Free energy of the six-state Potts antiferromagnet on the square lattice with axial second neighbours

The infinite square lattice with axial second neighbours has a site at each integer (x,y). Bonds join sites that differ by (1,0), (0,1) or (2,0). Each site has one of the colours a, b, c, d, e, f, and δᵢⱼ is 1 for equal colours and 0 otherwise. The Boltzmann weight has a factor (1/4)^δᵢⱼ for each bond. Z sums these weights on a box of N sites with free boundaries. Bound p = lim (ln Z)/N, which is −βf per site.

Bounds are rounded outwards (lower ones down, upper ones up). Gaps and percentages come from the printed numbers, unless stated otherwise.

The best product state found is uniform. By Gibbs–Bogoliubov, p is at least any state's entropy plus its mean log weight, here ln 6 + (1/2) ln(1/4), so p ≥ 1.0986.

Order the sites by y, then x, and write the weight as a product of one factor W per site, which depends on that site and on a few earlier ones, its shield. Summing over the last site turns its W into a number R(shield), and so on backwards, so each site multiplies Z by between min R and max R. Moving a positive factor from some sites in one W to their translates in another leaves p unchanged, and can make R more even. Site 0 is the origin, and its shield is the first k of 1, 2, … = (−1,0), (−2,0), (0,−1), (2,−1), (1,−1), (3,−1), (4,−1), (5,−1). Shield states are listed up to permuting the colours.

With nothing moved, only the sites that interact with site 0 matter.
W = (1/4)^(δ₀₁ + δ₀₂ + δ₀₃), so R(aaa) = 1/64 + 5 = 321/64, R(aab) = R(aba) = R(abb) = 1/16 + 1/4 + 4 = 69/16, R(abc) = 3×1/4 + 3 = 15/4.
Hence 15/4 ≤ e^p ≤ 321/64, and 1.321 ≤ p ≤ 1.613.

At k = 3, move factors from 1,2 to 0,1.
W = (1/4)^(δ₀₁ + δ₀₂ + δ₀₃) · (7/6)^(δ₀₁ − δ₁₂), so R(aaa) = 1/64 + 5×6/7 = 1927/448, R(aab) = 1/16 + 3/14 + 4×6/7 = 415/112, R(aba) = 7/96 + 1/4 + 4 = 415/96, R(abb) = 7/24 + 1/16 + 4 = 209/48, R(abc) = 7/24 + 2×1/4 + 3 = 91/24.
Hence 415/112 ≤ e^p ≤ 209/48, and 1.309 ≤ p ≤ 1.472.

At k = 5, move factors from 1,2 to 0,1; 1,3 to 0,5; 1,5 to 0,4 and 2,3 to 0,4.
W = (1/4)^(δ₀₁ + δ₀₂ + δ₀₃) · (11/10)^(δ₀₁ + δ₀₅ − δ₁₂ − δ₁₃) · (43/44)^(δ₀₄ − δ₁₅) · (10/9)^(δ₀₄ − δ₂₃). The 52 sums run from R(aaaab) = 0.0139 + 0.8182 + 4×0.7438 ≈ 3.807 to R(aabca) = 0.0703 + 0.2326 + 1.0101 + 3×0.9302 ≈ 4.104.
Hence, rounding outwards, 3.807 ≤ e^p ≤ 4.104, and 1.336 ≤ p ≤ 1.412.

Next, arbitrary moved factors are optimized for each side separately, the lower one by a local search. The upper bound is then the Markov entropy decomposition, which replaces the entropy per site by that of a site given its shield. Gaps are relative to Δ = p − 1.0986, the gain over uniformly random states, which is 0.283 at the midpoint of the best bounds.
k | shield states | p ≥ | p ≤ | gap/Δ | time
3 | 5 | 1.331 | 1.471 | 49% | 0.04 s
4 | 15 | 1.339 | 1.466 | 45% | 0.06 s
5 | 52 | 1.348 | 1.391 | 15% | 0.07 s
6 | 203 | 1.369 | 1.388 | 6.7% | 0.1 s
7 | 876 | 1.3775 | 1.3871 | 3.4% | 0.3 s
8 | 4,111 | 1.3782 | 1.3844 | 2.2% | 3 s

Adding (1,−1) at k = 5 divides the gap by 3.0, while adding (2,−1) at k = 4 removes 9.3% of it. The Bethe approximation, 1.3912, lies 2.4% of Δ above the best upper bound. At k = 6, the upper bound is 1.613 with nothing moved, no better with one-site factors, 1.393 with pairs, 1.389 with triples and 1.388 with four-site factors, as with all factors. Leaving one site that doesn't interact with site 0 out of the k = 6 shield raises the unrounded upper bound by these shares of Δ: (2,−1) 29%, (1,−1) 27%, (3,−1) 0.75%.

The local distribution that attains the k = 8 upper bound has, uncertified, ⟨δᵢⱼ⟩ = 0.049, against 0.167 in the product state. With the weight (1/4)^(δᵢⱼ) changed to w^(δᵢⱼ), w = 5/24 gives p ≤ 1.3596 and w = 3/10 gives p ≤ 1.4139. As p is convex in ln w, with slope 3⟨δᵢⱼ⟩, chords to p ≥ 1.3782 prove 0.034 ≤ ⟨δᵢⱼ⟩ ≤ 0.066, averaged over bonds. For the entropy s = p − 3⟨δᵢⱼ⟩ ln(1/4) that means 1.51 ≤ s ≤ 1.66, out of ln 6 = 1.792.